Weighted clusters for the spin-1/2 ring-exchange model on the J₁–J₂ kagome lattice, J = (1, 0.4), K = 0.2

Spins 1/2 sit on the infinite J₁–J₂ kagome lattice. Its 2D cell has three sites (A1 to A3), and A2(1,−1) is A2 shifted by (1,−1) cells. Each cell's twelve bonds form two symmetry classes:
class 1, J₁ = 1: A1–A2, A1–A2(1,−1), A1–A3, A1–A3(0,−1), A2–A3, A2–A3(−1,0) (first neighbours, making a connected net)
class 2, J₂ = 0.4: A1–A2(1,0), A1–A2(0,−1), A1–A3(−1,0), A1–A3(1,−1), A2–A3(0,−1), A2–A3(−1,1) (second neighbours, making separate nets)
H = Σ J Sᵢ·Sⱼ + K Σ R counts each bond once, with K = 0.2 and ħ = 1. Each cell has a term R on the rings A1–A2(1,−1)–A1(1,0)–A2(1,0), A1–A3–A1(1,0)–A3(1,−1) and A2–A3(−1,1)–A2(0,1)–A3. It is the cyclic permutation of the four spins plus its inverse. Bound the ground-state energy per site, e.

Bounds are rounded outwards (lower ones down, upper ones up), and a tiny safety margin can shift even round values. Gaps and percentages come from the printed numbers.

Let c₁, c₂ be the means of ⟨S·S⟩ over each class and r that of ⟨R⟩ over the rings. Then e = 2c₁ + 0.8 c₂ + 0.2 r. One bond has S·S = −3/4, 1/4 at total spin 0, 1, with levels −0.75, 0.25 in class 1; −0.3, 0.1 in class 2. R lies between −2 and 2. Term by term, e ≥ −2 × 0.75 − 2 × 0.3 − 0.4 = −2.5000.

Any state bounds e from above. These repeat a unit along the given cell vectors, perhaps with commuting or disjoint gates on top, so that interval arithmetic can evaluate them on the infinite lattice.
optimized unit | repeated by | e ≤
three unentangled spins | (1,0) (0,1) | −0.325 + 10⁻⁶
one 15-site cluster | (2,−3) (1,1) | −0.4985
one 15-site cluster joined by three 4-site gates | (2,−3) (1,1) | −0.5254

For Anderson's cluster bound, spread one cell's total couplings, 6 for c₁, 2.4 for c₂ and 0.6 for r, over the matching terms in a cluster, to make an operator W. Averaged over its symmetry copies, ⟨W⟩ = 3e in the ground state, so e ≥ λ/3 for its lowest eigenvalue λ. The weights can be tuned, and other terms added with weights that cancel over equivalent places, since neither changes that average. These are six of 48 clusters tried with tuned weights, each the best trade-off of bound and simplicity in its size range, except II, picked as a weaker contrast:
I, a square with two of its 16 neighbours: A1, A2, A1(−1,0), A2(0,−1), A3(−1,0), A1(−1,1)
II, a class-2 triangle with three of its 15 neighbours: A1, A2(1,0), A3(1,−1), A3, A1(1,0), A2(1,−1)
III, a triangle with five of its 13 neighbours: A1, A3, A2(1,0), A3(1,−1), A1(1,0), A2(1,−1), A2, A1(0,1)
IV, A1 with its eight neighbours and two further sites: A1, A2, A3, A3(0,−1), A2(1,−1), A1(1,0), A1(−1,0), A2(1,0), A2(0,−1), A3(−1,0), A3(1,−1)
V, a class-1 triangle with ten of its twelve neighbours: A1, A2, A3, A1(0,1), A3(0,−1), A2(1,0), A2(1,−1), A3(−1,0), A1(−1,1), A2(0,1), A2(0,−1), A1(−1,0), A3(−1,1)
VI, a class-1 triangle with ten of its twelve neighbours and one further site: A1, A2, A3, A1(0,1), A3(0,−1), A2(1,0), A2(1,−1), A1(1,0), A3(1,−1), A2(2,−1), A3(−1,0), A1(−1,1), A2(0,1), A2(0,−1)

The table has certified lower bounds on e, with the number of free weights in brackets. The gap is from a row's best bound to the best trial state's energy, relative to 0.5754, that state's depth below the infinite-temperature energy 0.05.
cluster | sites | bonds by class | equal weights | tuned weights | added pair terms | added four-site terms | gap | seconds
I | 6 | 6+4 | −1.0013 | −0.9497 (8) | −0.9421 (10) | −0.8972 (23) | 65% | 0.1
II | 6 | 6+6 | −1.1001 | none free | none free | none free | 99.9% | <0.1
III | 8 | 10+7 | −0.9999 | −0.8460 (9) | −0.8436 (12) | −0.7766 (62) | 44% | 0.5
IV | 11 | 14+12 | −0.8892 | −0.7290 (7) | −0.7168 (10) | −0.6702 (57) | 25% | 2
V | 13 | 18+14 | −0.8656 | −0.7156 (17) | −0.6999 (35) | not run | 30% | 5
VI | 14 | 19+14 | −0.8624 | −0.7204 (18) | −0.7005 (39) | not run | 30% | 8
On IV, tuned weights close 44% of the gap from −0.8892, added pair terms 3.4% and added four-site terms 13%.

Number the sites of IV from 1 to 11. Each row's terms share its weight evenly.
for | terms | equal weight | mean in a ground state of that W | tuned weight
c₁ | 1–2, 1–3, 1–4, 1–5 | 12/7 | −0.142 | 4.75
c₁ | 2–3, 4–5 | 6/7 | −0.147 | 0.93
c₁ | 2–10, 3–8, 4–9, 5–11 | 12/7 | −0.237 | 0.92
c₁ | 6–8, 6–11, 7–9, 7–10 | 12/7 | −0.313 | −0.6
c₂ | 1–8, 1–9, 1–10, 1–11 | 0.8 | −0.185 | 2.21
c₂ | 2–4, 3–5 | 0.4 | −0.336 | 0.49
c₂ | 2–7, 3–6, 4–7, 5–6 | 0.8 | −0.181 | −0.44
c₂ | 8–11, 9–10 | 0.4 | −0.124 | 0.14
r | 1–3–6–11, 1–5–6–8, 7–9–1–2, 7–10–1–4 | 0.4 | −1.300 | 0.64
r | 5–3–8–11, 9–10–2–4 | 0.2 | −1.797 | −0.04
Equal weights let c₁ be −0.313 on 6–8 but −0.142 on the equivalent 1–2. Tuning gives these two terms the weights −0.15 and 1.2, and both means become −0.193 in a mixture of the tuned W's lowest states. For total Sᶻ = 1/2, 3/2, 5/2, 7/2, 9/2, W's lowest levels are −2.1878, −2.1829, −2.1829, −2.1829, −2.1173, and no other sector goes below the least of them. With these rounded weights, interval Cholesky factorization proves W ≥ −2.1878, so e ≥ −0.7293. The table's −0.7290 comes from a separate certificate, with the weights tuned to seven decimals.

That optimum still tells apart operators that the lattice makes equivalent. Added terms equalize the set below, the best of up to four tried, using one of the three further free weights.
added terms | mean beforehand | weight
S·S on 1–6, 1–7 | 0.124 | −0.86
S·S on 2–9, 3–11, 4–10, 5–8 | 0.199 | 0.86
The ten earlier weights are now 4.82, 0.59, 0.78, −0.19, 2.19, 0.49, −0.56, 0.28, 0.72, −0.12. With this rounding, W ≥ −2.1510, so e ≥ −0.7170, a gain of 0.0123. The table's −0.7168 comes from a separate certificate, with all ten free weights tuned to seven decimals.

The best lower bound is the table's entry for IV with added four-site terms, whose certificate isn't printed. So −0.6702 ≤ e ≤ −0.5254, which is 0.2004 to 0.3452 below the unentangled state's −0.325. Diagonalizing 18 sites with periods (2,−2) (1,2) gives an uncertified −0.6351.
uncertified mean | optimum of cluster IV | best trial state | difference × coefficient in e
c₁ | −0.1917 | −0.1784 | 0.0266
c₂ | −0.1425 | −0.1165 | 0.0208
r | −0.8633 | −0.3773 | 0.0972
The last column adds up to 0.1446, which differs from cluster IV's gap of 0.1448 owing to rounding.

Retuning cluster V, without added terms, at other values of K gives these bounds, beside its uncertified means:
K | e ≥ | c₁ | c₂ | r
−0.4 | −0.9582 | −0.17 | −0.11 | 1.31
−0.2 | −0.7052 | −0.19 | −0.10 | 1.19
0 | −0.5456 | −0.21 | −0.15 | −0.25
0.4 | −0.9364 | −0.18 | −0.16 | −1.13
0.6 | −1.1649 | −0.17 | −0.16 | −1.15
1 | −1.6356 | −0.15 | −0.13 | −1.23
Used as a trial state at another K, the original ground state has energy e + (r)(K − 0.2), which can't be below that row's bound. Since e ≤ −0.5254, K = 1 gives r ≥ (−1.6356 + 0.5254)/0.8 ≥ −1.388 and K = 0 gives r ≤ (−0.5456 + 0.5254)/(−0.2) ≤ 0.101.